Exactly solvable pieces for the SU(6) Heisenberg model on the Shastry–Sutherland lattice with centred triangles, J = (1, 1, 1, 1)

SU(6) spins, each with six colours, sit on the infinite Shastry–Sutherland lattice with centred triangles. Its 2D cell has eight sites (A1 to A4, B1 to B4), and A2(0,−1) is A2 shifted by (0,−1) cells. Each cell's 22 bonds form four symmetry classes:
class 1, J₁ = 1: A1–A2, A1–A2(0,−1), A1–A3, A1–A3(1,0), A2–A4, A2–A4(1,0), A3–A4, A3–A4(0,−1) (making a connected net)
class 2, J₂ = 1: A1–A4, A2–A3(1,1) (making dimers)
class 3, J₃ = 1: A1–B3, A2–B1, A3–B2, A4–B4 (spokes, making dimers)
class 4, J₄ = 1: A1–B1, A1–B2, A2–B3(0,1), A2–B4(1,0), A3–B3(−1,0), A3–B4(0,−1), A4–B1, A4–B2 (spokes, making squares)
H = Σ J Pᵢⱼ counts each bond once, and Pᵢⱼ swaps two sites' colours. Bound the ground-state energy per site, e.

Decimal bounds are rounded outwards (lower ones down, upper ones up). Gaps and percentages come from the printed numbers.

Let pₖ be the mean of ⟨P⟩ over class k. The classes have 1, 1/4, 1/2 and 1 bonds per site, so e = p₁ + (1/4)p₂ + (1/2)p₃ + p₄. An operator inequality on a small piece, averaged over its symmetry copies, constrains p₁, p₂, p₃ and p₄ in any state. Minimizing e under such constraints gives a lower bound. A piece's sites are numbered as listed. The sum C of all swaps within a set equals Σ (column − row) over the boxes of its Young diagram, which has at most six rows, and subsets' diagrams combine by the Littlewood–Richardson rule. Diagrams are given by row lengths, in the order of the C terms.

Single bonds allow −1 ≤ p₁, p₂, p₃, p₄ ≤ 1, so e ≥ −11/4, with the optimum p = (−1, −1, −1, −1).

Stars.
(a) On the eight-arm star {A1, A2, A3, A4, B1, B2, B3, A2(0,−1), A3(1,0)}, P₁₂+P₁₃+P₁₄+P₁₅+P₁₆+P₁₇+P₁₈+P₁₉ = C(1…9) − C(2…9) has minimum −5, at [2³,1³] [2³,1,1] (C = −15, −10), [3,2,1⁴] [3,2,1³] (C = −12, −7) and [4,1⁵] [4,1⁴] (C = −9, −4), and next −4. Its bonds 1–2, 1–3, 1–8, 1–9 (class 1), 1–4 (class 2), 1–7 (class 3) and 1–5, 1–6 (class 4) give 4p₁ + p₂ + p₃ + 2p₄ ≥ −5, which the last optimum's −8 violates.
By p₃ ≥ −1, p₄ ≥ −1 and (a), e = (1/4)p₃ + (1/2)p₄ + (1/4)(4p₁ + p₂ + p₃ + 2p₄) ≥ −1/4 − 1/2 − 5/4 = −2, now at p = (−1/2, 0, −1, −1).

Simplices gain nothing, as p = (−1/2, 0, −1, −1) still satisfies all 4 inequalities kept for these pieces, which aren't listed here.

Complete multipartite pieces gain nothing, as p = (−1/2, 0, −1, −1) still satisfies all 6 inequalities kept for these pieces, which aren't listed here.

Pieces with weighted inner bonds.
(b) On the braced square {B1, A2, A1, A4}, 3(P₁₂+P₁₃+P₁₄) − (P₂₃+P₂₄) = 3C(1…4) − 4C(2…4) + C(3,4) has minimum −7, at [1⁴] [1³] [1,1] (C = −6, −3, −1) and [2,1,1] [2,1] [1,1] (C = −2, 0, −1), and next −5, for example at [2,1,1] [2,1] [2] (C = −2, 0, 1). Its bonds 2–3, 2–4 (class 1), 1–2 (class 3) and 1–3, 1–4 (class 4), counted with their weights, give −2p₁ + 3p₃ + 6p₄ ≥ −7, which the last optimum's −8 violates.
(c) On the tetrahedron {B1, A1, A2, A4}, 3(P₁₂+P₁₃+P₁₄) − (P₂₃+P₂₄+P₃₄) = 3C(1…4) − 4C(2…4) has minimum −6, at [1⁴] [1³] (C = −6, −3), [2,1,1] [2,1] (C = −2, 0) and [3,1] [3] (C = 2, 3), and next 0. Its bonds 2–3, 3–4 (class 1), 2–4 (class 2), 1–3 (class 3) and 1–2, 1–4 (class 4), counted with their weights, give −2p₁ − p₂ + 3p₃ + 6p₄ ≥ −6, which the last optimum's −8 violates.
By (a), (b) and (c), e = (2/7)(4p₁ + p₂ + p₃ + 2p₄) + (1/28)(−2p₁ + 3p₃ + 6p₄) + (1/28)(−2p₁ − p₂ + 3p₃ + 6p₄) ≥ −10/7 − 1/4 − 3/14 = −53/28, now at p = (−5/14, −1, −11/14, −25/28).

Trial states give upper bounds.
A group of n sites, antisymmetrized in n colours, has P = −1 inside. Between groups of n and m sites with s colours in common, ⟨P⟩ = s/(nm).
Colour {A1, A2, A4, B1, B2} with 1,2,3,4,5, {A3, A4(0,−1), B3(−1,0), B4(0,−1), A2(−1,−1)} with 1,2,3,4,6, {B4} with 6 and {A1(0,1), A3(0,1), B1(0,1), B2(0,1), B3(−1,1)} with 1,2,3,4,5, and repeat by (1,0) and (0,2). Then p₁ = (5 × (−1) + 6 × 4/25 + 5 × 1/5)/16 = −19/100, p₂ = (2 × (−1) + 4/25 + 1/5)/4 = −41/100, p₃ = (3 × (−1) + 0 + 3 × 4/25 + 1/5)/8 = −29/100 and p₄ = (11 × (−1) + 2 × 0 + 2 × 4/25 + 1/5)/16 = −131/200, so e ≤ −437/400 = −1.0925.
Colour {A1, B3, A2(0,−1), A3(1,0), A4(1,−1), B4(1,−1)} with 1,2,3,4,5,6, {A2, B1, B3(0,1), B4(1,0), A3(1,1), B2(1,1)} with 1,2,3,4,5,6 and {A1(0,1), A4(0,1), B1(0,1), B2(0,1)} with 1,2,3,4, and repeat by (1,1) and (1,−1). Then p₁ = (4 × (−1) + 12 × 1/6)/16 = −1/8, p₂ = (3 × (−1) + 1/6)/4 = −17/24, p₃ = (4 × (−1) + 4 × 1/6)/8 = −5/12 and p₄ = (12 × (−1) + 4 × 1/6)/16 = −17/24, so e ≤ −39/32 = −1.21875.
Random colours have e = 11/24, and the second state gains 161/96 on that.

Each row keeps the pieces above it, except in the last column. Gaps run from the exact fractions above to the −39/32 of the second state, relative to that gain.
pieces added | inequalities kept for these pieces (the strongest for each left side) | e ≥ | gap | e ≥ from these and single bonds
single bonds | 8 | −2.7500 | 91% | −2.7500
stars | 34 | −2.0000 | 47% | −2.0000
simplices | 4 | −2.0000 | 47% | −2.7500
complete multipartite pieces | 6 | −2.0000 | 47% | −2.7500
pieces with weighted inner bonds | 280 | −1.8929 | 40% | −2.7500
Of the inequalities kept in all rows together, 321 aren't printed above, as no bound in the table needs them.

So −1.8929 ≤ e ≤ −1.2187. The second state leaves slack 47/24 in (a), 7/4 in (b) and 35/24 in (c). Multiplied by 2/7, 1/28 and 1/28, that is 83%, 9% and 8% of the gap of 151/224. With e ≤ −39/32, the inequalities above force p₁ ≤ 0.149; p₄ ≤ 0.532.

Varying J₂ alone also uses:
  4p₁ + p₃ + 2p₄ ≥ −5, from equal weights on the seven-arm star {A1, A2, A3, B1, B2, B3, A2(0,−1), A3(1,0)}
The bound is then a broken line:
J₂ | optimal p | e ≥
0 to 6/7 | (−9/14, 0, −13/14, −3/4) | −13/7
6/7 to 2 | (−5/14, −1, −11/14, −25/28) | −23/14 − (1/4)J₂